A particle in a floor plan of ten rectangles

· A B C
D E F G
H I J ·

The columns are 1, 1, 1 and 1 wide, and the rows, from the top, 1, 4 and 4 high. Bound the lowest eigenvalue λ of the continuum −∇² in the lettered region, with ψ = 0 on its walls. How much does λ rise when one rectangle is removed?

Bounds, including those on each rise, are rounded outwards (lower ones down, upper ones up). Gaps and rises come from the printed bounds.

Enlarging the region lowers λ, so the enclosing 4×9 box gives λ ≥ π²(1/16 + 1/81) ≥ 0.7386. Rounding it into a disc of the same area 31 also lowers it (Faber–Krahn), so λ ≥ 2.4048²π/31 ≥ 0.5860. Along a wall-to-wall chord of length ℓ, the kinetic energy is at least π²/ℓ² per unit probability. Summed over the axis-parallel chords through a point, 1/ℓ² is 1/81 + 1/16 = 97/1296 in E and F; 1/64 + 1/16 = 5/64 in D; 1/25 + 1/16 = 41/400 in G; 1/81 + 1/9 = 10/81 in A, B, I and J; 1/64 + 1/9 = 73/576 in H; 1/25 + 1/9 = 34/225 in C. So λ ≥ 97π²/1296 ≥ 0.7386.

The inscribed 4×4 rectangle DEFG gives λ ≤ π²/8 ≤ 1.234. A better trial state mixes the normalized ground states of four rectangles, each extended by zero: u₁ on DEFG (4×4, level 1.234), u₂ on DEFHIJ (3×8, level 1.251), u₃ on ABCEFG (3×5, level 1.492) and u₄ on ABEFIJ (2×9, level 2.590). Where they overlap, (∫uᵢuⱼ, ∫∇uᵢ·∇uⱼ) is (0.534, 0.413) for u₁u₂; (0.828, 0.839) for u₁u₃; (0.596, 0.440) for u₁u₄; (0.318, 0.0377) for u₂u₃; (0.793, 0.965) for u₂u₄; (0.548, 0.667) for u₃u₄. These are rounded to the safe side, and ψ = 5u₁ + 10u₂ + 6u₃ − u₄ has ∫ψ² ≥ 274.844 and ∫|∇ψ|² ≤ 276.712, so λ ≤ 1.007.

Hersch's method gives each shared edge its own number p, and adds p∫ψ² over that edge to the energy on one side and −p∫ψ² on the other, which changes nothing in total. Each rectangle then separates into intervals with these Robin coefficients at their ends (∞ at walls), and λ is at least the lowest rectangle's level. The table gives each interval's two coefficients and its ground state, with rounded constants and coordinates measured within the rectangle, and adds up the exact levels, each rounded down.

rectangle | x ends: ground state | y ends: ground state | level ≥
A | (∞, −0.23): sin(1.41x) | (−1.34, ∞): sinh(1.05(1−y)) | 1.985 − 1.093 = 0.892
B | (0.23, 0.59): cos(0.861x − 0.26) | (−0.95, ∞): sin(0.385(1−y)) | 0.742 + 0.148 = 0.890
C | (−0.59, ∞): sin(1.06(1−x)) | (−1.08, ∞): sinh(0.494(1−y)) | 1.133 − 0.244 = 0.889
D | (∞, −0.8): sin(0.759x) | (0.4, ∞): sin(0.550(4−y)) | 0.576 + 0.302 = 0.878
E | (0.8, 0.02): cos(0.806x − 0.78) | (0.41, 1.34): sin(0.482(4−y) + 0.35) | 0.650 + 0.232 = 0.882
F | (−0.02, 0.84): cos(0.790x + 0.025) | (0.71, 0.95): sin(0.508(4−y) + 0.49) | 0.624 + 0.257 = 0.881
G | (−0.84, ∞): sin(0.682(1−x)) | (∞, 1.08): sin(0.650y) | 0.464 + 0.422 = 0.886
H | (∞, −0.63): sin(1.02x) | (∞, −0.4): sinh(0.356y) | 1.031 − 0.127 = 0.904
I | (0.63, 0.49): cos(1.01x − 0.56) | (∞, −0.41): sinh(0.369y) | 1.019 − 0.137 = 0.882
J | (−0.49, ∞): sin(1.18(1−x)) | (∞, −0.71): sinh(0.705y) | 1.382 − 0.497 = 0.885

Hence λ ≥ 0.878, set by D. Subdividing tightens this. Each row below uses the optimal p on its grid for the lower bound, and Rayleigh–Ritz with piecewise biquadratic functions for the upper one. Graded parts grow as 1:3:5:… from both ends.

parts per side | numbers p | functions | lower | upper | gap/upper | time
1 | 13 | 27 | 0.883 | 0.941 | 6.2% | 8 ms
2 equal | 66 | 133 | 0.897 | 0.930 | 3.5% | 20 ms
4 equal | 292 | 585 | 0.908 | 0.925 | 1.8% | 40 ms
8 equal | 1224 | 2449 | 0.9152 | 0.9230 | 0.85% | 0.1 s
8 graded | 1224 | 2449 | 0.9187 | 0.9222 | 0.38% | 0.1 s
16 graded | 5008 | 10017 | 0.92097 | 0.92195 | 0.11% | 0.7 s

The certificate's 0.878 closes 76% of the gap between the chords' 0.7386 and the upper bound 0.92195.

Removing a rectangle can only raise λ. The same method encloses the new level, here for seven of the rectangles, favouring the well-occupied ones, beside the (uncertified) probability that each held before. Rises are measured from [0.92097, 0.92195].

removed | probability | lower | upper | rise
B | 0.8% | 0.9795 | 0.9815 | 6.2% to 6.6%
C | 0.2% | 0.9475 | 0.9495 | 2.7% to 3.1%
D | 8.3% | 1.397 | 1.400 | 51% to 53%
E | 37% | 1.693 | 1.695 | 83% to 85%
F | 35% | 1.590 | 1.593 | 72% to 73%
G | 7.0% | 1.237 | 1.238 | 34% to 35%
J | 2.5% | 1.037 | 1.040 | 12% to 13%